²⁷Al in the d5/2–s1/2–d3/2 shell model with a Gaussian force

²⁷Al is modelled as five protons and six neutrons outside an inert ¹⁶O core, in the finite basis of the orbits 0d5/2, 1s1/2 and 0d3/2 at ε = 0, 0.9 and 5.1 MeV. They interact only through the force v exp(−r₁₂²/b²), for oscillator orbitals of length b, with v = −36, −24, 12 and 60 MeV in triplet-even, singlet-even, triplet-odd and singlet-odd states. Bound the ground-state energy E, the lowest of 80,115 levels.

Bounds are rounded outwards (lower ones down, upper ones up). Gaps come from the printed numbers, and each set of other percentages is rounded to sum to 100%, counting any unlisted rest.

Diagonal elements of the interaction V, in MeV:
d5/2–d5/2, J = 0…5: −1.64, 0.65, −0.30, −0.67, −0.03, −2.82
d5/2–s1/2, J = 2, 3: 0.56, −2.78 (T = 0) and −0.89, 0.56 (T = 1)
d5/2–d3/2, J = 1…4: −3.46, −2.22, −0.22, −2.82 (T = 0) and 0.86, 0.18, 0.43, −1.42 (T = 1)
s1/2–s1/2, J = 0, 1: −1.95, −2.93
s1/2–d3/2, J = 1, 2: −2.78, −0.56 (T = 0) and 0.56, −0.41 (T = 1)
d3/2–d3/2, J = 0…3: −0.81, −0.10, −0.09, −2.02
Between J = 0 pairs in d5/2, s1/2, d3/2, V ≈ [−1.64, −0.64, −2.04; −0.64, −1.95, −0.52; −2.04, −0.52, −0.81].

Average over all determinants of protons (d5/2)⁵, neutrons (d5/2)⁶. Pair counts times means of the unrounded V, isospin 0 then 1, are 17.5·(−1.6080) + 37.5·(−0.2292) for d5/2–d5/2. With Σε = 0, this centroid gives E ≤ −36.73.

H is the sum over 55 pairs of V + (ε₁ + ε₂)/10, whose lowest eigenvalues, with their (J, T), are at least −5.194 (1, 0), −3.683 (3, 0), −3.379 (0, 1) and −3.379 (2, 0). So E ≥ 55·(−5.194) ≥ −285.67. By Sasaki's bound one pair state holds at most (11 − 1)/2 = 5 pairs, so filling the multiplets gives E ≥ 15·(−5.194) + 35·(−3.683) + 5·(−3.379) ≥ −223.71.

Minimizing ⟨H⟩ over two-body density matrices that obey necessary conditions gives a lower bound. Coupled to good angular momentum, the matrix has 63 entries, with ⟨T²⟩ ≥ 3/4. D, Q and G require ⟨O†O⟩ ≥ 0 for O = aa, a†a† and a†a, and T1 and T2 require ⟨O†O + OO†⟩ ≥ 0 for a†a†a† and a†a†a, in blocks labelled by the rank and isospin of O. Where a row's optimum clearly violates a block not yet imposed, one is named.
conditions | blocks, largest size | E ≥ | gap | violated eigenvalue | time
D | 10, 5 | −217.59 | 1558% | G(2, 0): −4.5 | 20 ms
DQ | 20, 5 | −217.45 | 1556% | G(2, 0): −4.3 | 40 ms
DG | 22, 8 | −57.12 | 87% | Q(3, 0): −0.12 | 60 ms
DQG | 32, 8 | −56.95 | 85% | T2(5/2, 1/2): −0.22 | 90 ms
+T1 | 45, 22 | −55.48 | 72% | T2(5/2, 1/2): −0.13 | 0.2 s
+T2 | 60, 66 | −52.56 | 45% | – | 0.7 s
From above, Hartree–Fock (0.1 s) gives −44.60 and diagonalization (80,115 states, 11 s) gives −47.64. So −52.56 ≤ E ≤ −47.64 MeV, with the lower bound from the +T2 row, whose own certificate isn't printed. Gaps to that upper bound are shares of 10.91 MeV, the trial state's gain below the centroid.

In the trial state, the DQG certificate's squares make up its gap of 9.31 MeV (G 93%, Q 4%, D 3%). Of its 12 G blocks, these matter most. Listed, from unrounded values, are the lowest eigenvalue at the DQ optimum, the MeV lost if the block is dropped, its squares' value in the trial state, and the main transitions in its leading square.
block | eigenvalue | loss | value | transitions
(1, 1) | −1.17 | 18 | 3.10 | 42% d3/2→d5/2, 22% d5/2→d5/2, 16% s1/2→s1/2
(1, 0) | −4.17 | 5.3 | 0.53 | 48% d3/2→d5/2, 33% d3/2→d3/2, 13% s1/2→s1/2
(2, 1) | −1.06 | 4.6 | 1.54 | 41% d3/2→d5/2, 20% d3/2→s1/2, 16% s1/2→d5/2
(3, 1) | −1.18 | 2.1 | 1.99 | 34% d5/2→d5/2, 23% d3/2→d5/2, 20% d5/2→s1/2
(3, 0) | −4.10 | 0.99 | 0.65 | 47% d3/2→d5/2, 26% d3/2→d3/2, 17% d5/2→d5/2
(2, 0) | −4.29 | 0.63 | 0.53 | 59% d3/2→s1/2, 14% d3/2→d5/2, 9% s1/2→d3/2
(0, 1) | 0.003 | 0.093 | 0.27 | 84% s1/2→s1/2, 16% d5/2→d5/2
(4, 0) | −2.00 | 0.0085 | 0.07 | 74% d3/2→d5/2, 25% d5/2→d3/2

The orbits' occupations (uncertified), and the number of pairs in the fullest J = 0 isotriplet, with I the total spin:
optimum | d5/2 | s1/2 | d3/2 | pairs | ⟨I²⟩
DQ | 6.00 | 2.00 | 3.00 | 37.50 | −552.3
DQG | 6.74 | 2.54 | 1.71 | 2.02 | 0.4
+T1 | 6.89 | 2.47 | 1.64 | 2.42 | 0.6
+T2 | 6.96 | 2.79 | 1.25 | 2.41 | 2.9
Hartree–Fock | 6.90 | 2.68 | 1.42 | 1.64 | 22.2
diagonalization | 7.07 | 2.80 | 1.13 | 2.28 | 8.8

With ⟨H⟩ ≤ −47.64 added, the last rung proves that the lowest state has, on average, 4.88 to 10.08 nucleons in d5/2, 0.11 to 4.00 in s1/2 and 0.10 to 3.21 in d3/2. So d5/2 holds at least 0.92 fewer than the 11 of simple filling.